31 particles with the Coulomb repulsion 1/r in a periodic 3D cell

31 identical classical particles lie in a periodic cell of volume 31, which is a 2 : 2 : 1 box. They and their images interact by v(r) = 1/r, in a uniform neutralizing background. Enclose e₀, the least value of the energy per particle e.

Bounds are rounded outwards (lower ones down, upper ones up). Gaps come from the printed bounds.

The edges are 3.958, 3.958, 1.979, and the wave exp(2πik·x) with indices (n₁ n₂ n₃) has k² = q/15.665, where q = n₁² + n₂² + 4n₃². Take Ewald's split v = s + w with s = erfc(√π r)/r, and let a hat denote the Fourier transform. Then e = b + ½ Σ s(r) + ½ Σ m ŵ(k). The first sum is over a particle's partners and images, averaged over particles, and the second over k ≠ 0, with m = |Σ exp(2πik·x)|²/961. The constant is b = [−ŝ(0) − w(0)]/2 = −1.5. Both sums are nonnegative, and a particle's own images give 3.55×10⁻⁷, so e₀ ≥ −1.5000.

A Bravais lattice fits if its reciprocal basis has integer indices with determinant ±31. The best found are:
basis | q | first three r (partners) | ½ Σ s | ½ Σ m ŵ | e, at most
(1 0 2) (4 −1 0) (0 4 1) | 17, 17, 20 | 1.055 (2), 1.061 (2), 1.093 (2) | 0.028374 | 0.031789 | −1.43983
(4 −1 0) (2 3 −1) (1 −1 −2) | 17, 17, 18 | 1.023 (2), 1.037 (2), 1.07 (2) | 0.030553 | 0.033600 | −1.43584
(1 0 2) (2 −3 −1) (3 2 −1) | 17, 17, 17 | 1.015 (2), 1.037 (2), 1.055 (2) | 0.0315 | 0.0348 | −1.4337
(3 1 1) (3 −2 −1) (1 2 −2) | 14, 17, 21 | 0.966 (2), 1.078 (2), 1.106 (2) | 0.0340 | 0.0394 | −1.4266
The best of 304 numerical descents is lower by 0.00099. A particle's nearest partners average 9.87 at 1.04–1.19, 0.52 at 1.21–1.22, 1.23 at 1.23–1.27, 0.26 at 1.29, 0.32 at 1.34–1.35 and 0.77 at 1.36–1.38, and its verified energy gives e₀ ≤ −1.44082.

Following Delsarte and Yudin, move a function g(x) = Σ g_k cos(2πk·x)/31 from the first sum to the second. Both stay nonnegative if g lies below s summed over images and g_k ≥ −ŵ(k), and the bound rises by [g₀ − g(0)]/2. Linear programs find g, and Taylor bounds on boxes prove the inequality. Gaps are relative to the 0.0592 between b and the upper bound. Unused waves have g_k = 0, so their ½ Σ m ŵ is dropped, which is listed for the best trial on the same scale. The relaxed (dual) optimum can give an unused wave an impossible m ≤ −0.002, and the first with k² < 5.5 is named.
q up to | waves | lower bound | gap | dropped | violated | seconds
5 | 30 | −1.4946 | 91% | 53% | m(1 1 1) = −0.38 | 0.2
10 | 78 | −1.4811 | 68% | 53% | m(2 2 1) = −0.38 | 0.4
18 | 168 | −1.4758 | 59% | 26% | m(3 0 2) = −0.064 | 0.7
38 | 494 | −1.44658 | 9.7% | under 0.1% | m(2 0 3) = −0.0047 | 0.9
57 | 942 | −1.44551 | 7.9% | under 0.1% | m(7 3 1) = −0.0073 | 3.1
76 | 1392 | −1.44547 | 7.9% | under 0.1% | m(3 2 4) = −0.035 | 4.3
So −1.44547 ≤ e₀ ≤ −1.44082.

Some waves of the best certificate, with m averaged over those related by symmetry (uncertified; 0 means zero within the solvers' tolerance):
indices | number | q | k | ŵ | ŵ + g_k | m, relaxed | m, trial
(1 0 0) | 4 | 1 | 0.253 | 4.08 | 4.10 | 0 | 3×10⁻⁶
(1 1 0) | 4 | 2 | 0.357 | 1.67 | 1.68 | 0 | 1×10⁻⁷
(0 0 1) | 2 | 4 | 0.505 | 0.559 | 0.549 | 0 | 3×10⁻¹¹
(2 2 1) | 8 | 12 | 0.875 | 0.0374 | 0.0188 | 0 | 0.0003
(3 0 1) | 8 | 13 | 0.911 | 0.0283 | 0.0110 | 0 | 0.00064
(3 2 0) | 8 | 13 | 0.911 | 0.0283 | 0.0121 | 0 | 1×10⁻⁵
(3 1 1) | 16 | 14 | 0.945 | 0.0215 | 0.00630 | 0 | 0.0031
(0 0 2) | 2 | 16 | 1.011 | 0.0126 | 0 | 0.31 | 0.089
(4 0 0) | 4 | 16 | 1.011 | 0.0126 | 0.00091 | 0 | 0.0054
(1 0 2) | 8 | 17 | 1.042 | 0.00970 | 4.3×10⁻⁵ | 0 | 0.050
(3 2 1) | 16 | 17 | 1.042 | 0.00970 | 0 | 0.030 | 0.024
(4 1 0) | 8 | 17 | 1.042 | 0.00970 | 0 | 0.0019 | 0.24
(1 1 2) | 8 | 18 | 1.072 | 0.00749 | 0.00021 | 0 | 0.012
(3 3 0) | 4 | 18 | 1.072 | 0.00749 | 0 | 0.17 | 3×10⁻⁶
(2 0 2) | 8 | 20 | 1.130 | 0.00452 | 0 | 0.035 | 0.18
(4 0 1) | 8 | 20 | 1.130 | 0.00452 | 0 | 0.13 | 0.13
(4 2 0) | 8 | 20 | 1.130 | 0.00452 | 0 | 0.16 | 0.0028
(2 1 2) | 16 | 21 | 1.158 | 0.00352 | 0 | 0.14 | 0.078
(4 1 1) | 16 | 21 | 1.158 | 0.00352 | 0 | 0.25 | 0.16
(3 3 1) | 8 | 22 | 1.185 | 0.00275 | 0 | 0.19 | 0.22
(4 3 1) | 16 | 29 | 1.361 | 0.000512 | 0.00085 | 0 | 0.074
Over all waves, and from unrounded values, the trial's ½ Σ (ŵ + g_k) m is 33% of the gap, with 11% from (4 3 1), and its pairs' s − g is the rest.

The infinite bcc crystal has e = −1.44423. That lies within the enclosure, so no frustration is proved.